Bound states of a network with nine attractive vertices and four leads

The wires are AB, CE, EH, GI of length 1; AC, BD, CF, HK, JM of length 2; DI, FG, GJ, KL, LM of length 3. Half-infinite leads start at E, H and M (two of them). A continuous ψ has the energy ∫ψ′² + Σαψ(vertex)², with α = −1 at A, C, E, G, H, I, K, L and M; α = 2 at B, D, F and J. Count the levels λ = −κ² below the continuum, and bound them.

Bounds on λ and κ are rounded outwards (lower ones down, upper ones up), and for the supersolution κ coth κℓ is rounded down and κ/sinh κℓ up. Percentages and factors come from the printed bounds, and are rounded up.

For given vertex values, named after the vertices, the least energy is approached with ψ linear on the wires and nearly constant on the leads:

A²/2 + 7B²/2 + C² + 17D²/6 + E² + 17F²/6 + 2G²/3 + H²/2 + I²/3 + 17J²/6 − K²/6 − L²/3 − M²/6 − 2AB − AC − BD − 2CE − CF − 2DI/3 − 2EH − 2FG/3 − 2GI − 2GJ/3 − HK − JM − 2KL/3 − 2LM/3
= (1/2)(A − 2B − C)² + (3/2)(B − 2C/3 − D/3)² + (8/3)(D − C/8 − I/8)² + (E − C − H)² + (17/6)(F − 3C/17 − 2G/17)² − (1/2)(H + 2C + K)² + (7/24)(I − C/7 − 24G/7)² + (83/119)(C − 24G/83 + 119K/83)² − (712/249)(G + 83J/712 − 9K/89)² + (2045/712)(J − 24K/2045 − 356M/2045)² − (6574/6135)(K + 2045L/6574 + 18M/3287)² − (4529/19722)(L + 934M/647)² + (291/1294)M².

With four negative squares, there are exactly four negative levels.

Cutting every wire at its midpoint lowers all levels, and forcing ψ = 0 at a vertex's neighbours raises the lowest. Either way, each attractive vertex is left at the centre of a star, whose κ solves one equation.

vertex | cut star | pinned star
A | κ[tanh(κ/2) + tanh(κ)] = 1, κ ≤ 0.888 | unbound: Σ1/ℓ = 3/2 ≥ 1
C | κ[tanh(κ/2) + 2 tanh(κ)] = 1, κ ≤ 0.67 | unbound: Σ1/ℓ = 2 ≥ 1
E | κ[1 + 2 tanh(κ/2)] = 1, κ ≤ 0.624 | unbound: Σ1/ℓ = 2 ≥ 1
G | κ[tanh(κ/2) + 2 tanh(3κ/2)] = 1, κ ≤ 0.589 | unbound: Σ1/ℓ = 5/3 ≥ 1
H | κ[1 + tanh(κ/2) + tanh(κ)] = 1, κ ≤ 0.562 | unbound: Σ1/ℓ = 3/2 ≥ 1
I | κ[tanh(κ/2) + tanh(3κ/2)] = 1, κ ≤ 0.816 | unbound: Σ1/ℓ = 4/3 ≥ 1
K | κ[tanh(κ) + tanh(3κ/2)] = 1, κ ≤ 0.714 | κ[coth(2κ) + coth(3κ)] = 1, κ ≥ 0.323
L | κ[2 tanh(3κ/2)] = 1, κ ≤ 0.661 | κ[2 coth(3κ)] = 1, κ ≥ 0.429
M | κ[2 + tanh(κ) + tanh(3κ/2)] = 1, κ ≤ 0.354 | κ[2 + coth(2κ) + coth(3κ)] = 1, κ ≥ 0.0782

So −0.789 ≤ λ₁ ≤ −0.184.

For given vertex values, the least energy plus κ²∫ψ² is a quadratic form. Its matrix Q has the diagonal α + κ×(leads) + Σκ coth κℓ and the off-diagonals −κ/sinh κℓ. At κ = 0.62, (κ coth κℓ, κ/sinh κℓ) is (1.124, 0.939) for ℓ = 1; (0.733, 0.392) for ℓ = 2; (0.650, 0.198) for ℓ = 3. Rounded down and applied to (14, 4, 19, 1, 25, 3, 6, 30, 8, 1, 50, 37, 5), Q gives

A: 0.857×14 − 0.939×4 − 0.392×19 = 0.794
B: 3.857×4 − 0.939×14 − 0.392×1 = 1.89
C: 1.590×19 − 0.392×(14 + 3) − 0.939×25 = 0.071
D: 3.383×1 − 0.392×4 − 0.198×8 = 0.231
E: 1.868×25 − 0.939×(19 + 30) = 0.689
F: 3.383×3 − 0.392×19 − 0.198×6 = 1.513
G: 1.424×6 − 0.198×(3 + 1) − 0.939×8 = 0.24
H: 1.477×30 − 0.939×25 − 0.392×50 = 1.235
I: 0.774×8 − 0.198×1 − 0.939×6 = 0.36
J: 3.383×1 − 0.198×6 − 0.392×5 = 0.235
K: 0.383×50 − 0.392×30 − 0.198×37 = 0.064
L: 0.300×37 − 0.198×(50 + 5) = 0.21
M: 1.623×5 − 0.392×1 − 0.198×37 = 0.397

Such a positive vector with no negative row (a supersolution) makes Q positive semidefinite, so λ₁ ≥ −0.3844. In general Q has one negative pivot for each level below −κ². Take the pivots from A to M.

At κ = 0.613 they are 0.851, 2.81, 1.33, 3.32, 1.19, 3.19, 1.40, 0.707, 0.123, 3.20, 0.154, 0.030, 0.191, and at 0.612 the negative one is M's −0.34, so −0.3758 ≤ λ₁ ≤ −0.3745.
At κ = 0.568 they are 0.804, 2.69, 1.21, 3.24, 1.04, 3.07, 1.30, 0.475, 0.0077, 0.136, −0.838, 0.268, 1.33, and at 0.567 the negative ones are J's −1.5 and L's −0.50, so −0.3227 ≤ λ₂ ≤ −0.3214.
At κ = 0.491 they are 0.730, 2.47, 1.00, 3.11, 0.725, 2.78, 1.15, −0.160, −0.182, 3.36, 1.43, 0.051, 0.0041, and at 0.49 the negative ones are H's −0.17, I's −0.19 and M's −0.11, so −0.24109 ≤ λ₃ ≤ −0.24010.
At κ = 0.272 they are 0.573, 1.87, 0.365, 2.71, −1.47, 3.54, 0.808, 1.27, −0.817, 3.01, −0.223, 0.209, 0.00066, and at 0.271 the negative ones are E's −1.5, I's −0.82, K's −0.23 and M's −0.012, so −0.07399 ≤ λ₄ ≤ −0.07344.

Against those upper bounds, κ² of the deepest cut stars overstates the binding energies by at most a factor of 2.2, a factor of 2.1, a factor of 2.2 and a factor of 6.2, and the supersolution, with κ set just above the numerical ground state's, overstates the first by at most 2.7%.